Sum-rule bounds on the π polarizability of NH₂CHCHCHCHNH₂

C₄H₈N₂ is the planar all-trans zigzag NH₂–CH–CH–CH–CH–NH₂, numbered 1 to 6 in that order. Its chain bonds lie in the yz plane at ±30° to +y, with the even atoms towards +z, and all its angles are 120°. Its bonds, and their symmetric copies, are N1–C2 = 1.39, C2–C3 = 1.36, C3–C4 = 1.46, N–H = 1.01 and C–H = 1.09 Å. Ĥ is the Coulomb Hamiltonian of 8 π electrons (38 more are frozen) in 6 orbitals: π₁² π₂² π₃² π₄² of Hartree–Fock (RHF) in cc-pVDZ, and the 2 virtual π combinations closest to the STO-3G space. Its rounded integrals define a finite-basis problem, not the continuum one. Energies are in Eh, with totals counted from E(RHF) = −264.989 Eh. The Fock levels are π₁ −0.489 (23% each on N1 and N6), π₂ −0.468 (34% each on N1 and N6), π₃ −0.351 (26% each on C3 and C4), π₄ −0.220, π₅ 0.270 (32% each on C2 and C5) and π₆ 0.415 (30% each on C3 and C4). Percentages are uncertified weights of orbitals on atoms and, below, of vectors in excitations i → a of the RHF determinant (only the largest are listed).

ψ is the lowest of 57 ¹Ag states (in C₂h). An excited state n, at ω above it, has strength s = |⟨n|Y|ψ⟩|², where Y sums the electrons' coordinates. Bound α_yy = 2Σs/ω, and likewise α_zz, in atomic units, from the sums m_k = Σsωᵏ, which are expectation values in ψ, and a sharp floor under ω. Bounds are rounded outwards. Widths are taken from the printed bounds; other table entries, intermediate steps and diagnostics use unrounded values.

Y takes ψ into 48 excited ¹Bu states, as 90% π₄ → π₅ and 4.3% π₃ → π₆. The lowest (91% π₄ → π₅) has ω ≥ Δ = 0.337. Both ψ and Δ come from an untimed diagonalization, and are then verified. The sums are m₀ = 6.38035, m₁ = 2.18731, m₂ = 0.762727 and m₃ = 0.275978. Putting every ω at Δ gives Unsöld's α_yy ≤ 2m₀/Δ = 12.761/0.337 ≈ 37.9. The mean is a₁ = m₁/m₀ = 0.34282, so by convexity α_yy ≥ 12.761/0.34282 ≈ 37.22. With the variance b₁² = m₂/m₀ − a₁² ≈ 0.00202, the worst case is a 2×2 matrix with elements a₁, b₁ and a* that has one level at Δ. That needs a* = 0.337 + 0.00202/(0.34282 − 0.337) ≈ 0.684, so α_yy ≤ 12.761/(0.34282 − 0.00202/0.6837) ≈ 37.55. From m₃ the true element is a₂ ≈ 0.7835, and 12.761/(0.34282 − 0.00202/0.7835) > 37.504 is a lower bound again. In general the sums through m_2k fix k Lanczos steps, and α_yy = 2m₀/(a₁ − b₁²/(a₂ − b₂²/…)). As the derivatives of 1/ω alternate in sign, this is too low when cut off after a_k (Gauss), and too high when closed by the a* that puts a pole at Δ (Radau):
k | a_k | b_k | a* | α_yy ≥ | ≤ | width/middle
1 | 0.3428 | 0.04492 | 0.6837 | 37.22 | 37.55 | 0.88%
2 | 0.7835 | 0.2666 | 1.049 | 37.504 | 37.532 | 0.075%
3 | 1.284 | 0.2801 | 0.6707 | 37.5260 | 37.5285 | 0.0067%

The 3 steps take 0.1 ms. At k = 2, Gauss puts the rounded strengths 6.316 at 0.338 and 0.064 at 0.788, and Radau 6.261 at 0.337, 0.115 at 0.624 and 0.005 at 1.215. The uncertified spectrum's main lines are 6.27 at 0.337 (91% π₄ → π₅) and 0.0697 at 0.674 (45% π₃ π₄ → π₅²). Radau's pole at Δ gives 99% of its bound, and the real level 99% of α_yy. The upper side has 14% of the unrounded slack. The oscillator strengths sum to 2m₁ = 4.37, against 8 active electrons.

Z takes ψ into 48 excited ¹Bu states, as 39% π₁ → π₆, 30% π₂ → π₅ and 16% π₃ → π₆. The lowest (91% π₄ → π₅) has ω ≥ Δ = 0.337. Here m₀ = 1.291, so α_zz ≤ 2.582/0.337 ≈ 7.67, and then:
k | a_k | b_k | a* | α_zz ≥ | ≤ | width/middle
1 | 0.5692 | 0.1016 | 0.3814 | 4.53 | 4.77 | 5.2%
2 | 0.6334 | 0.3161 | 0.7335 | 4.670 | 4.709 | 0.83%
3 | 1.106 | 0.3891 | 0.7437 | 4.6933 | 4.6997 | 0.14%

By each table's last row, the difference α_yy − α_zz lies in [32.8263, 32.8352], and its sign is settled at k = 1. At a frequency ν < 0.337, 2/ω becomes 1/(ω − ν) + 1/(ω + ν). At k = 3, the ν² coefficient of α_yy lies in [327.74, 327.96], and α_yy(ν) in:
ν | k = 1 | k = 2 | k = 3
0.1 | [40.68, 41.15] | [41.082, 41.129] | [41.1187, 41.1238]
0.2 | [56.4, 57.9] | [57.58, 57.78] | [57.727, 57.759]
0.3 | [158, 180] | [175.0, 179.6] | [178.2, 179.4]

Changing N1–C2 from 1.39 Å, with new orbitals:
N1–C2 | Δ | m₀ | a₁ | b₁ | α_yy at k = 1 | at k = 3
1.20 Å | 0.332 | 6.991 | 0.3430 | 0.0588 | [40.76, 41.41] | [41.3638, 41.3702]
1.50 Å | 0.341 | 5.956 | 0.3486 | 0.0460 | [34.17, 34.51] | [34.4689, 34.4724]
1.70 Å | 0.351 | 5.270 | 0.3629 | 0.0493 | [29.04, 29.40] | [29.3478, 29.3529]

So α_yy falls at each step from 1.20 Å to 1.70 Å.